⁴³Sc in the f7/2–p3/2 shell model with a contact force, spin 5/2

⁴³Sc is modelled as one proton and two neutrons outside an inert ⁴⁰Ca core, in the finite basis of the orbits 0f7/2 and 1p3/2 at ε = 0 and 2.1 MeV. They interact only through the contact force −C b³ δ(r₁ − r₂), for oscillator orbitals of length b, with C = 40 MeV for pairs of isospin 0 and 60 MeV for isospin 1. Bound E, the lowest of the 14 levels with spin I = 5/2.

Bounds are rounded outwards (lower ones down, upper ones up). Gaps come from the printed numbers.

Diagonal elements of the interaction V, in MeV:
f7/2–f7/2, J = 0…7: −2.92, −1.02, −0.69, −0.48, −0.34, −0.46, −0.17, −0.79
f7/2–p3/2, J = 2…5: −0.38, −0.42, −0.03, −0.73 (T = 0) and −0.84, 0, −0.26, 0 (T = 1)
p3/2–p3/2, J = 0…3: −2.16, −0.86, −0.43, −0.86
Between J = 0 pairs in f7/2, p3/2, V ≈ [−2.92, −1.16; −1.16, −2.16].

Average over all determinants of protons (f7/2)¹, neutrons (f7/2)². Pair counts times means of the unrounded V, isospin 0 then 1, are (9/8)·(−0.649) + 1.875·(−0.417) for f7/2–f7/2. With Σε = 0, this centroid, taken without regard to spin, is −1.51.

H is the sum over 3 pairs of V + (ε₁ + ε₂)/2, whose lowest eigenvalues, with their (J, T), are at least −3.332 (0, 1), −1.098 (1, 0), −0.901 (2, 1) and −0.794 (7, 0). So E ≥ 3·(−3.332) ≥ −10.00.

Minimizing ⟨H⟩ over two-body density matrices that obey necessary conditions gives a lower bound. Coupled to good angular momentum, the matrix has 30 entries, with ⟨I²⟩ = 35/4 (which fixes the spin only on average) and ⟨T²⟩ ≥ 3/4. D, Q and G require ⟨O†O⟩ ≥ 0 for O = aa, a†a† and a†a, and T1 and T2 require ⟨O†O + OO†⟩ ≥ 0 for a†a†a† and a†a†a, in blocks labelled by the rank and isospin of O. Where a row's optimum clearly violates a block not yet imposed, one is named.
conditions | blocks, largest size | E ≥ | gap | violated eigenvalue | time
D | 12, 3 | −7.61 | 153% | G(7, 0): −0.052 | 10 ms
DQ | 24, 3 | −7.61 | 153% | G(7, 0): −0.052 | 20 ms
DG | 28, 4 | −6.31 | 118% | T2(9/2, 1/2): −0.023 | 30 ms
DQG | 40, 4 | −6.31 | 118% | T2(9/2, 1/2): −0.023 | 40 ms
+T1 | 58, 12 | −6.31 | 118% | T2(9/2, 1/2): −0.023 | 70 ms
+T2 | 79, 34 | −6.03 | 111% | – | 0.2 s
From above, diagonalization (71 states, 20 ms) gives −1.87. So −6.03 ≤ E ≤ −1.87 MeV, with the lower bound from the +T2 row, whose own certificate isn't printed. Gaps to that upper bound are shares of 3.76 MeV, the depth of V's lowest eigenvalue.

In the trial state, the DQG certificate's squares make up its gap of 4.44 MeV (G 68%, D 32%). Of its 16 G blocks, these matter most. Listed, from unrounded values, are the lowest eigenvalue at the DQ optimum, the MeV lost if the block is dropped, its squares' value in the trial state, and the main transitions in its leading square.
block | eigenvalue | loss | value | transitions
(7, 0) | −0.05 | 0.080 | 1.05 | 100% f7/2→f7/2
(5, 0) | −0.05 | 0.072 | 1.37 | 79% f7/2→f7/2, 19% p3/2→f7/2
(3, 0) | −0.04 | 0.047 | 0.38 | 48% p3/2→f7/2, 33% f7/2→f7/2, 13% p3/2→p3/2
(2, 0) | −0.04 | 0.026 | 0.12 | 86% p3/2→f7/2, 14% f7/2→p3/2

The orbits' occupations (uncertified), and the number of pairs in the fullest J = 0 isotriplet:
optimum | f7/2 | p3/2 | pairs
DQ | 2.69 | 0.31 | 2.07
DQG | 2.82 | 0.18 | 1.59
+T1 | 2.82 | 0.18 | 1.59
+T2 | 2.84 | 0.16 | 1.50
diagonalization | 2.94 | 0.06 | 0

The lowest level of each of these spins, with the same H, has these two lower bounds and upper bound:
I | DQG | +T2 | E ≤
1/2 | −6.32 | −6.17 | −1.43
3/2 | −6.32 | −6.13 | −2.61
5/2 | −6.31 | −6.03 | −1.87
7/2 | −6.26 | −5.86 | −4.76
9/2 | −6.17 | −5.50 | −2.20
11/2 | −5.76 | −5.04 | −2.08
13/2 | −5.05 | −4.46 | −1.54
These figures can't order I = 1/2, 3/2, 5/2, 9/2 or 11/2 against I = 7/2. Above the I = 7/2 level, I = 13/2 lies at 0.30 to 4.32 MeV. A mixture of the I = 3/2 and 7/2 trial states has the same ⟨I²⟩ as I = 5/2 and an energy of at most −3.50, so no further positivity condition could lift that spin's bound above that energy.